Adsorbed layer on the honeycomb lattice, with V₁, V₃ and W

The infinite honeycomb lattice consists of the integer points (x, y) with x − y not divisible by 3, with metric R² = x² + xy + y². Each site has an occupation n = 0 or 1, and H = Σ V nᵢnⱼ + Σ W nᵢnⱼnₖ, counting each pair once, with couplings labelled by symmetry class. The particles model adatoms on the threefold hollows of a close-packed layer, ignoring any lower symmetry of the substrate. W acts on every image of the right triangle (−1,0), (1,0), (0,1) (6 per site).

class | R² | example | pairs per site
1 | 1 | (1,0) to (0,1) | 3/2
3 | 4 | (−1,0) to (1,0) | 3/2

Bound the least energy per site E₀ at each coverage θ from 0 to 1, for (V₁, V₃, W) = (5, −1, −1), (3, 3, 1), (5, 1, −1), (5, −4, 1) and (−6, 2, 1).

With spatial averages θ = ⟨n⟩, P = ⟨nᵢnⱼ⟩ and T = ⟨nᵢnⱼnₖ⟩, the energy per site is E = (3/2)V₁P₁ + (3/2)V₃P₃ + 6WT. An inequality that holds in every state of a small cluster can be averaged over all the cluster's symmetry images. That makes it a linear constraint on these moments in any configuration, periodic or not. Below, a, b, c, … are the values on a cluster's sites, in order, and brackets give the classes of their pairs. Coexisting domains of two structures attain the chord between their points (θ, E). Kanamori's method proves a chord to be E₀ by writing E minus the chord as a sum of nonnegative terms.

For (5, −1, −1), E = (15/2)P₁ − (3/2)P₃ − 6T. A search of periodic cells suggests these structures, with moments (θ, P₁, P₃, T):
I: the empty lattice; (0, 0, 0, 0); E = 0
II: particles only at (0,1), (2,1), with periods (2,2), (−2,4) (8-site 2×2 cell); (1/4, 0, 1/4, 0); E = −3/8
III: particles only where x + y ≡ 0 mod 2 (4-site cell); (1/2, 1/6, 1/2, 1/6); E = −1/2
IV: vacancies only at (0,1), (2,1), with periods (2,2), (−2,4) (8-site 2×2 cell); (3/4, 1/2, 3/4, 1/2); E = −3/8
V: the full lattice; (1, 1, 1, 1); E = 0

On the right triangle a (−1,0), b (1,0), c (0,1) [bc in class 1; abc in T], L₁ = ⟨bc(1−a)⟩ = P₁ − T ≥ 0.
On the right triangle a (−1,0), b (1,0), c (0,1) [bc in class 1; ab in 3; abc in T], L₂ = ⟨b(1−a)(1−c)⟩ = θ − P₁ − P₃ + T ≥ 0.
Chord I–II is exact, as E + (3/2)θ = (15/2)L₁ + (3/2)L₂ + (3/2)P₁ ≥ 0.
On a (1,−1), b (−1,0), c (1,0), d (2,0), e (0,1), add these lines, whose means follow the arrows:
  6b − 2(a + c + d + e) → −2θ
  2(ac + cd + ce) → 6P₁
  −6bc → −6P₃
  2(ad + ae + de) − 3(ab + be) → 0, in a further class 2, with R² = 3
  3(abc + bce) → 6T
Over 2⁵ states the least sum is −2, so L₃ = 1 − θ + 3P₁ − 3P₃ + 3T ≥ 0.
Chord II–III is exact, as E − (−(1/2)θ − 1/4) = (15/2)L₁ + (3/4)L₂ + (1/4)L₃ ≥ 0.
On the sites of L₃, add:
  6b − 4(a + c + d + e) → −10θ
  2(ac + cd + ce) → 6P₁
  −6bc → −6P₃
  2(ad + ae + de) − 3(ab + be) → 0, in class 2
  3(abc + bce) → 6T
Over 2⁵ states the least sum is −6, so L₄ = 3 − 5θ + 3P₁ − 3P₃ + 3T ≥ 0.
Chord III–IV is exact, as E − ((1/2)θ − 3/4) = (15/2)L₁ + (3/4)L₂ + (1/4)L₄ ≥ 0.
On (1,0), (0,1) [in class 1], L₅ = ⟨(1−a)(1−b)⟩ = 1 − 2θ + P₁ ≥ 0.
Chord IV–V is exact, as E − ((3/2)θ − 3/2) = (15/2)L₁ + (3/2)L₂ + (3/2)L₅ ≥ 0.

So at chemical potential μ the ground state has θ = 1/4 for −3/2 < μ < −1/2, θ = 1/2 for −1/2 < μ < 1/2 and θ = 3/4 for 1/2 < μ < 3/2. A linear program at fixed θ also bounds E₀, starting from the range that the one-site moment leaves each term alone (Fréchet's inequalities). The table gives its bound at the θ of II, III and IV as larger clusters are admitted, and the worst gap there, relative to the 5/4 by which III beats a random arrangement with the same θ, which has E = 3/4.

θ | 1/4 | 1/2 | 3/4 | gap
each term alone (Fréchet) | −15/8 | −15/4 | −15/8 | 260%
plus L on ≤ 3 sites | −3/8 | −3/4 | −3/8 | 20%
plus L on ≤ 5 sites | −3/8 | −1/2 | −3/8 | 0

For (3, 3, 1), E = (9/2)P₁ + (9/2)P₃ + 6T. The candidates are:
I: θ = 0, E = 0
VI: particles only where x − y ≡ 1 mod 3 (2-site cell); (1/2, 0, 0, 0); E = 0
VII: vacancies only at (1,0), (0,2), with periods (3,0), (0,3) (6-site √3×√3 cell); (2/3, 1/3, 1/3, 1/6); E = 4
VIII: vacancies only at (1,0), with periods (3,0), (0,3) (6-site √3×√3 cell); (5/6, 2/3, 2/3, 1/2); E = 9
V: θ = 1, E = 15

Chord I–VI is exact, as E = (9/2)P₁ + (9/2)P₃ + 6T ≥ 0.
On (−1,0), (1,0) [in class 3], L₆ = ⟨(1−a)(1−b)⟩ = 1 − 2θ + P₃ ≥ 0.
On the rectangle a (0,−1), b (−1,0), c (1,0), d (0,1), add:
  −(a + b + c + d) → −4θ
  abc + abd + acd + bcd → 4T
Over 2⁴ states the least sum is −2, so L₇ = 1 − 2θ + 2T ≥ 0.
Chord VI–VII is exact, as E − (24θ − 12) = (9/2)L₅ + (9/2)L₆ + 3L₇ ≥ 0.
On the regular hexagon a (1,0), b (2,0), c (0,1), d (2,1), e (0,2), f (1,2), add:
  −2(a + b + c + d + e + f) → −12θ
  −2(af + be + cd) → −6P₃
  abe + abf + acd + acf + adf + aef + bcd + bce + bde + bef + cde + cdf → 12T
Over 2⁶ states the least sum is −8, so L₈ = 4 − 6θ − 3P₃ + 6T ≥ 0.
Chord VII–VIII is exact, as E − (30θ − 16) = (9/2)L₅ + (15/2)L₆ + L₈ ≥ 0.
Chord VIII–V is exact, as E − (36θ − 21) = 6L₂ + (21/2)L₅ + (21/2)L₆ ≥ 0.
So θ = 1/2 for 0 < μ < 24, θ = 2/3 for 24 < μ < 30 and θ = 5/6 for 30 < μ < 36.

For (5, 1, −1), E = (15/2)P₁ + (3/2)P₃ − 6T. The candidates are:
I: θ = 0, E = 0
VI: θ = 1/2, E = 0
V: θ = 1, E = 3

Chord I–VI is exact, as E = 6L₁ + (3/2)P₁ + (3/2)P₃ ≥ 0.
Chord VI–V is exact, as E − (6θ − 3) = 6L₁ + (3/2)L₅ + (3/2)L₆ ≥ 0.
So θ = 1/2 for 0 < μ < 6. At θ = 1/2 the linear program's bound, with Fréchet's inequalities always kept, drops from 0 to −3 without L₁. No other single L matters there.

For (5, −4, 1), E = (15/2)P₁ − 6P₃ + 6T. The candidates are:
I: θ = 0, E = 0
II: θ = 1/4, E = −3/2
IX: particles only at (0,−1), (5,0), (0,1), (2,1), (1,3), (1,5), with periods (3,3), (−3,6) (18-site 3×3 cell); (1/3, 0, 2/9, 0); E = −4/3
III: θ = 1/2, E = −3/4
X: vacancies only where 2x − 5y ≡ 1, 2, 5, 13, 16, 17 mod 24 (16-site cell); (5/8, 1/4, 5/12, 5/24); E = 5/8
IV: θ = 3/4, E = 9/4
V: θ = 1, E = 15/2

Chord I–II is exact, as E + 6θ = 6L₂ + (27/2)P₁ ≥ 0.
Chord II–IX is exact, as E − (2θ − 2) = 2L₃ + (3/2)P₁ ≥ 0.
On a (−1,0), b (1,0), c (2,0), d (−1,1), e (0,1), f (2,1), g (−2,2), k (0,2), l (1,2), add:
  4f − 2e − 3(a + g) − 6d → −10θ
  8de + 3(ad + dg) + 2(cf + fl) → 18P₁
  −(ab + gk) − 2(bl + ck) − 6ef → −12P₃
  2(ag + bd + dk) + ae + eg − 2(bf + ce + el + fk) → 0, in class 2
  2(ac + gl) − 4df → 0, in a further class 5, with R² = 9
  2(bef + bel + cek + efk) + abd + abe + dgk + egk → 12T
Over 2⁹ states the least sum is −6, so L₉ = 3 − 5θ + 9P₁ − 6P₃ + 6T ≥ 0.
Chord IX–III is exact, as E − ((7/2)θ − 5/2) = L₃ + (1/2)L₉ ≥ 0.
On a (1,0), b (2,0), c (0,1), d (0,2) [ac in 1; bd in 3; abd, bcd in T], L₁₀ = ⟨abcd + (1−a)(1−c)(1−d) + d(1−a)(1−b)(1−c)⟩ = 1 − 2θ + P₁ − P₃ + 2T ≥ 0.
On a (2,−2), b (0,−1), c (1,−1), d (3,−1), e (1,0), f (2,0), g (−1,1), k (0,1), l (2,1), m (0,2), add:
  −(a + b + d + g + l + m) − 4(c + f + k) − 8e → −26θ
  3(ac + bc + df + fl + gk + km) + 2(ce + ef + ek) → 24P₁
  −2(af + bk + cd + cg + fm + kl) → −12P₃
  2(ab + dl + gm) − 2(ad + bg + lm) → 0, in class 2
  aef + bek + cde + ceg + efm + ekl → 6T
Over 2¹⁰ states the least sum is −14, so L₁₁ = 7 − 13θ + 12P₁ − 6P₃ + 3T ≥ 0.
Chord III–X is exact, as E − (11θ − 25/4) = (5/4)L₄ + (3/4)L₁₀ + (1/4)L₁₁ ≥ 0.
Chord X–IV is exact, as E − (13θ − 15/2) = 2L₄ + (3/2)L₅ ≥ 0.
Chord IV–V is exact, as E − (21θ − 27/2) = 6L₂ + (27/2)L₅ ≥ 0.
So θ = 1/4 for −6 < μ < 2, θ = 1/3 for 2 < μ < 7/2, θ = 1/2 for 7/2 < μ < 11, θ = 5/8 for 11 < μ < 13 and θ = 3/4 for 13 < μ < 21.

For (−6, 2, 1), E = −9P₁ + 3P₃ + 6T. The candidates are:
I: θ = 0, E = 0
XI: particles only where x − y ≡ 1, 2 mod 6 (4-site cell); (1/2, 1/3, 0, 0); E = −3
XII: vacancies only at (0,1), (0,2), with periods (2,2), (−2,4) (8-site 2×2 cell); (3/4, 7/12, 1/2, 1/3); E = −7/4
V: θ = 1, E = 0

On a (0,2), b (0,1), c (1,0), d (2,0) [ab, bc, cd in 1; da in 3], one of a = b, b = c, c = d, d ≠ a must fail. Their failure rates obey 3(2θ − 2P₁) + (1 − 2θ + 2P₃) ≥ 1, or L₁₂ = 2θ − 3P₁ + P₃ ≥ 0.
Chord I–XI is exact, as E + 6θ = 3L₁₂ + 6T ≥ 0.
On a (2,−2), b (3,−2), c (0,−1), d (1,−1), e (3,−1), f (4,−1), g (−1,0), k (1,0), l (2,0), m (4,0), o (−1,1), p (0,1), r (2,1), s (3,1), t (0,2), u (1,2), add:
  2(k + l) + a + b + d + e + p + r + t + u → 12θ
  −2(ab + cd + cg + dk + ef + el + fm + go + kp + lr + ms + op + rs + tu) − 4(ad + be + pt + ru) → −44P₁
  −2(gk + lm) − 3(al + bk + cp + do + es + fr + ku + lt) → −28P₃
  2(ac + bf + ot + su) − (ae + bd + ck + fl + ko + ls + pu + rt) → 0, in class 2
  2(abk + abl + ade + adl + bde + bek + cgk + cgp + dgo + ems + flm + fmr + gko + kru + ktu + lms + lpt + ltu + prt + pru) + ael + bdk + cdo + cdp + ckp + cop + dko + dop + efr + efs + els + ers + flr + frs + kpu + lrt → 56T
Over 2¹⁶ states the least sum is −12, so L₁₃ = 3 + 3θ − 11P₁ − 7P₃ + 14T ≥ 0.
On a (0,−2), b (2,−2), c (0,−1), d (1,−1), e (3,−1), f (−2,0), g (−1,0), k (1,0), l (2,0), m (−1,1), o (0,1), p (2,1), r (3,1), s (−2,2), t (0,2), u (1,2), v (−1,3), w (1,3), add:
  6(k + o) + 3(c + g + p + u) + 2(d + l + m + t) − 2(a + b + e + f + r + s + v + w) → 16θ
  −2(cd + cg + gm + lp + pu + tu) − 4(bd + el + ms + tv) − 6(ac + dk + fg + kl + mo + ot + pr + uw) − 8ko → −84P₁
  −(bl + co + de + gk + ku + mv + op + st) → −8P₃
  2(abc + abd + acf + afg + bkl + cko + cmo + dek + dgk + dkm + dmo + elr + epr + fgs + fms + gko + klt + klu + kop + kou + lot + mov + opt + ost + prw + ruw + tvw + uvw) + bde + bdl + bel + del + mst + msv + mtv + stv → 64T
Over 2¹⁸ states the least sum is −20, so L₁₄ = 5 + 4θ − 21P₁ − 2P₃ + 16T ≥ 0.
On the sites of L₁₄, add:
  8(k + o) + 3(c + d + g + l + m + p + t + u) − 2(a + b + e + f + r + s + v + w) → 24θ
  −2(cd + cg + gm + lp + pu + tu) − 5(bd + el + ms + tv) − 6(ac + fg + pr + uw) − 8(dk + kl + ko + mo + ot) → −96P₁
  −(co + gk + ku + op) → −4P₃
  2(abc + abd + acf + afg + bkl + cko + cmo + dek + dgk + dkm + dmo + elr + epr + fgs + fms + gko + klt + klu + kop + kou + lot + mov + opt + ost + prw + ruw + tvw + uvw) + bdl + del + mst + mtv → 60T
Over 2¹⁸ states the least sum is −20, so L₁₅ = 5 + 6θ − 24P₁ − P₃ + 15T ≥ 0.
Chord XI–XII is not proved: E − (5θ − 1581/287) = (146/41)L₆ + (3/287)L₁₃ + (30/287)L₁₄ + (80/287)L₁₅ ≥ 0 falls 5/574 short, at moments (201/287, 149/287, 115/287, 10/41) for which no structure was found.
On the sites of L₃, add:
  4c + a + e − 2d → 4θ
  −2cd − 5(ac + ce) → −12P₁
  2(ad + ae + de) − 3(ab + be) → 0, in class 2
  3(abc + bce) → 6T
Over 2⁵ states the least sum is −2, so L₁₆ = 1 + 2θ − 6P₁ + 3T ≥ 0.
Chord XII–V is exact, as E − (7θ − 7) = 3L₂ + 6L₆ + L₁₆ ≥ 0.

The searches whose results were kept took 4 s.